A wire network of seven cells at flux 3/8 per square

· · · 1 ·
· · 2 3 ·
4 5 5 3 6
· 7 · · ·

Equal digits mark the unit squares of one cell, and thin wires follow the cells' outlines. With f = 3/8 flux quanta per square, bound the lowest eigenvalue λ of (−i d/ds − a)², where a is the vector potential along a wire and junctions are Kirchhoff. In a superconductor, λ sets the Little–Parks shift of Tc.

Bounds are rounded outwards (lower ones down, upper ones up). Percentages come from the printed bounds.

From the picture's lower left corner, the junctions are at A(3, 3), B(4, 3), C(1, 2), D(2, 2), E(3, 2), F(4, 2), G(1, 1), H(2, 1), I(3, 1), J(4, 1). A ring of length P whose flux is δ from an integer costs at least (2πδ/P)². Share out each wire's kinetic energy among rings:

cells enclosed | wires | P | flux | level | share | share×level ≥
1 | AB AB′ | 4 | 3/8 | 9π²/256 | 1/4 | 0.0867
4 | CG CG′ | 4 | 3/8 | 9π²/256 | 1/4 | 0.0867
6 | FJ FJ′ | 4 | 3/8 | 9π²/256 | 1/4 | 0.0867
7 | GH GH′ | 4 | 3/8 | 9π²/256 | 1/4 | 0.0867
3, 5 | AB AE BF CD CG DE FJ GH HI IJ | 10 | 3/2 | π²/100 | 1/2 | 0.0493
1, 2, 3 | AB′ AD BF DE EI FJ IJ | 10 | 3/2 | π²/100 | 1/4 | 0.0246
2, 3, 6 | AB AD BF DE EI FJ′ IJ | 10 | 3/2 | π²/100 | 1/4 | 0.0246
2, 4, 5 | AD AE CD CG′ EI GH HI | 10 | 3/2 | π²/100 | 1/4 | 0.0246
2, 5, 7 | AD AE CD CG EI GH′ HI | 10 | 3/2 | π²/100 | 1/4 | 0.0246

No wire's shares may exceed 1 in all, and each wire collects share×level from every ring through it. The phase θ is for later.

wire | cells beside it | ℓ | θ = 2πf∫x dy | share used | cost per probability
AB | 1, 3 | 1 | 0 | 1 | 0.0867 + 0.0493 + 0.0246 = 0.1606
AB′ | 1 | 3 | −3π/4 | 1/2 | 0.0867 + 0.0246 = 0.1113
AD | 2 | 2 | −3π/2 | 1 | 0.0246 + 0.0246 + 0.0246 + 0.0246 = 0.0984
AE | 2, 3 | 1 | −9π/4 | 1 | 0.0493 + 0.0246 + 0.0246 = 0.0985
BF | 3 | 1 | −3π | 1 | 0.0493 + 0.0246 + 0.0246 = 0.0985
CD | 5 | 1 | 0 | 1 | 0.0493 + 0.0246 + 0.0246 = 0.0985
CG | 4, 5 | 1 | −3π/4 | 1 | 0.0867 + 0.0493 + 0.0246 = 0.1606
CG′ | 4 | 3 | 0 | 1/2 | 0.0867 + 0.0246 = 0.1113
DE | 2, 5 | 1 | 0 | 1 | 0.0493 + 0.0246 + 0.0246 = 0.0985
EI | 3, 5 | 1 | −9π/4 | 1 | 0.0246 + 0.0246 + 0.0246 + 0.0246 = 0.0984
FJ | 3, 6 | 1 | −3π | 1 | 0.0867 + 0.0493 + 0.0246 = 0.1606
FJ′ | 6 | 3 | −15π/4 | 1/2 | 0.0867 + 0.0246 = 0.1113
GH | 5, 7 | 1 | 0 | 1 | 0.0867 + 0.0493 + 0.0246 = 0.1606
GH′ | 7 | 3 | 3π/4 | 1/2 | 0.0867 + 0.0246 = 0.1113
HI | 5 | 1 | 0 | 1 | 0.0493 + 0.0246 + 0.0246 = 0.0985
IJ | 3 | 1 | 0 | 1 | 0.0493 + 0.0246 + 0.0246 = 0.0985

The cheapest wire bounds the whole, so λ ≥ 0.0984, set by AD and EI. From above, London's trial state has constant modulus. If its phase winds (0, 0, 1, 0, 1, 0, 0) times around the cells, its loop currents 2πj obey Kirchhoff's equations, with lengths as resistances and winding − flux as the source:

4j₁ − j₃ = −3/8
4j₂ − j₃ − j₅ = −3/8
−j₁ − j₂ + 6j₃ − j₅ − j₆ = 1 − 3/4
4j₄ − j₅ = −3/8
−j₂ − j₃ − j₄ + 6j₅ − j₇ = 1 − 3/4
−j₃ + 4j₆ = −3/8
−j₅ + 4j₇ = −3/8

Thus j = (−49, −50, −4, −49, −4, −49, −49)/512, and Σj×(right side) = 361/2048. Times 4π², over the total length 25, this gives λ ≤ 0.2784. The windings (0, 0, 1, 0, 1, 0, 1) give the next-lowest value, 0.3909.

Solving on each wire gives an exact count. The levels below k² number Σ⌊kℓ/π⌋ plus the negative pivots of the Hermitian matrix with diagonal Σ cot kℓ and off-diagonals −Σexp(iθ)/sin kℓ.

Here every kℓ is below π, so only the pivots count.

k | pivots, A to J | count
0.5132 | 4.19, 3.04, 3.58, 2.61, 3.13, 2.12, 2.60, 2.71, 2.06, 0.0014 | 0
0.5133 | 4.18, 3.04, 3.58, 2.61, 3.13, 2.12, 2.60, 2.71, 2.06, −0.0020 | 1

The count gives 0.26337 ≤ λ ≤ 0.26348. The rings reach 37% of that upper bound, and London's exceeds it by 5.7%.

The three methods at this and other fields:

flux f | rings' bound, best shares | λ | London's bound | windings
1/16 | 0.0198 | 0.0309 to 0.0310 | 0.0311 | (0, 0, 0, 0, 0, 0, 0)
1/8 | 0.0608 | 0.116 to 0.117 | 0.125 | (0, 0, 0, 0, 0, 0, 0)
3/16 | 0.0769 | 0.150 to 0.151 | 0.192 | (0, 0, 0, 0, 1, 0, 0)
1/4 | 0.101 | 0.190 to 0.191 | 0.201 | (0, 0, 1, 0, 1, 0, 0)
3/8 | 0.0986 | 0.26337 to 0.26348 | 0.279 | (0, 0, 1, 0, 1, 0, 0)
1/2 | 0.126 | 0.382 to 0.383 | 0.502 | (0, 0, 1, 1, 1, 1, 1)